An organic radical with 6 nuclei, in a field

An electron spin 1/2 has H = 200 Sᶻ + Σ A S·I (model values, MHz) with 1 × ¹⁴N (I = 1, A = 60), 1 × ¹H (I = 1/2, A = 8), 1 × ¹⁹F (I = 1/2, A = 6) and 3 × ¹H (I = 1/2, A = −15). Bound the lowest energy E at M = Sᶻ + Σ Iᶻ = −2, 0 and 2.

Bounds are rounded outwards (lower ones down, upper ones up), and the pieces' minima and the coefficients in Hψ/ψ are rounded down. Gains and percentages come from the printed bounds.

A star of bonds has no sign problem, so by Perron–Frobenius each group's total spin K is maximal in the lowest state, K = (1, 1/2, 1/2, 3/2). Give each a piece A S·K + βSᶻ − μm, with m = Sᶻ + Kᶻ. These sum to H − μM if Σβ = 200 + 3μ, and then E ≥ μM + the sum of their minima. Their lower Breit–Rabi levels are −A/4 − μm − ½√(A²(K+½)² + 2Aβm + β²), or AK/2 ± β/2 − μm in the stretched states m = ±(K+½). With μ = 0, β = (167, 19, 14, 0) gives E ≥ −122.249 − 12.308 − 9.116 − 11.250 = −154.923 at every M.

Barta's bound is E ≥ min Hψ/ψ for any ψ > 0, with the off-diagonal elements made negative. View a group as 2K qubits with n up, and take ψ = Π zⁿ. To the diagonal energy, flip-flops add −Σ|A|z(2K − n)/2 with the electron up, and −Σ|A|n/(2z) with it down.

M = −2. The basis state Sᶻ = −1/2, Kᶻ = (1, −1/2, −1/2, −3/2) gives E ≤ −(200 + 60×1 − 8×1/2 − 6×1/2 + 15×3/2)/2 = −137.75. With μ = −27.8 the minima are:
  A = 60, β = 209.6, at m = −1/2: −15 − 13.9 − ½√(90² − 12576 + 209.6²) ≥ −128.218
  A = 8, β = −23.1, at m = −1 (stretched): 2 + 11.55 − 27.8 ≥ −14.250
  A = 6, β = −24.4, at m = −1 (stretched): 1.5 + 12.2 − 27.8 ≥ −14.100
  A = −15, β = −45.5, at m = −2 (stretched): −11.25 + 22.75 − 55.6 ≥ −44.100
So E ≥ −128.218 − 14.250 − 14.100 − 44.100 + 55.6 = −145.068. With z = (3.68, 0.117, 0.0854, 0.164), Hψ/ψ is at least:
  electron up, Σn = 1: −147.465 + 140.4n₁ + 4.468n₂ + 3.256n₃ − 6.27n₄, least at (0, 0, 0, 1): −153.735
  electron down, Σn = 2: −77.75 − 38.153n₁ − 38.189n₂ − 38.129n₃ − 38.232n₄, least at (0, 0, 0, 2): −154.214
So E ≥ −154.214 by Barta. Diagonalizing 12 states certifies [−145.0330, −145.0329], with ⟨Kᶻ⟩ ≈ (0.97, −0.50, −0.50, −1.50).

M = 0. The basis state Sᶻ = −1/2, Kᶻ = (1, 1/2, 1/2, −3/2) gives E ≤ −(200 + 60×1 + 8×1/2 + 6×1/2 + 15×3/2)/2 = −144.75. With μ = −2 the minima are:
  A = 60, β = 168.2, at m = 1/2: −15 + 1 − ½√(90² + 10092 + 168.2²) ≥ −121.800
  A = 8, β = 18.6, at m = 0: −2 − ½√(8² + 18.6²) ≥ −12.124
  A = 6, β = 13.9, at m = 0: −1.5 − ½√(6² + 13.9²) ≥ −9.070
  A = −15, β = −6.7, at m = −2 (stretched): −11.25 + 3.35 − 4 ≥ −11.900
So E ≥ −121.800 − 12.124 − 9.070 − 11.900 = −154.894. With z = (3.29, 3.29, 3.29, 1), Hψ/ψ is at least:
  electron up, Σn = 3: −165.18 + 128.7n₁ + 17.16n₂ + 12.87n₃, least at (0, 0, 0, 3): −165.18
  electron down, Σn = 4: −77.75 − 39.119n₁ − 5.216n₂ − 3.912n₃, least at (2, 1, 1, 0): −165.116
So E ≥ −165.18 by Barta. Diagonalizing 22 states certifies [−151.7172, −151.7171], with ⟨Kᶻ⟩ ≈ (0.97, 0.50, 0.50, −1.50).

M = 2. The basis state Sᶻ = −1/2, Kᶻ = (1, 1/2, 1/2, 1/2) gives E ≤ −(200 + 60×1 + 8×1/2 + 6×1/2 − 15×1/2)/2 = −129.75. With μ = 7.6 the minima are:
  A = 60, β = 133, at m = 1/2: −15 − 3.8 − ½√(90² + 7980 + 133²) ≥ −110.682
  A = 8, β = 15, at m = 0: −2 − ½√(8² + 15²) ≥ −10.500
  A = 6, β = 11.8, at m = 0: −1.5 − ½√(6² + 11.8²) ≥ −8.119
  A = −15, β = 63, at m = 1: 3.75 − 7.6 − ½√(30² − 1890 + 63²) ≥ −31.141
So E ≥ −110.682 − 10.500 − 8.119 − 31.141 + 15.2 = −145.242. With z = (3.5, 32.8, 44, 19), Hψ/ψ is at least:
  electron up, Σn = 5: −822.95 + 135n₁ + 135.2n₂ + 135n₃ + 135n₄, least at (2, 0, 1, 2): −147.95
  electron down, Σn = 6: −77.75 − 38.572n₁ − 4.122n₂ − 3.069n₃ + 7.105n₄, least at (2, 1, 1, 2): −147.875
So E ≥ −147.95 by Barta. Diagonalizing 12 states certifies [−138.3758, −138.3757], with ⟨Kᶻ⟩ ≈ (0.96, 0.50, 0.50, 0.50).

Each bound's distance from the upper end of E's enclosure, relative to that end's gain below the basis state. The last two bounds optimize a log ψ that is quadratic in the n's:
M | gain | pieces | Barta | quadratic, lower | quadratic, upper
−2 | 7.2829 | 0.48% | 126% | −145.0330 (<0.01%) | −145.0329 (<0.01%)
0 | 6.9671 | 46% | 193% | −151.7175 (<0.01%) | −151.7170 (<0.01%)
2 | 8.6257 | 80% | 111% | −138.3758 (<0.01%) | −138.3757 (<0.01%)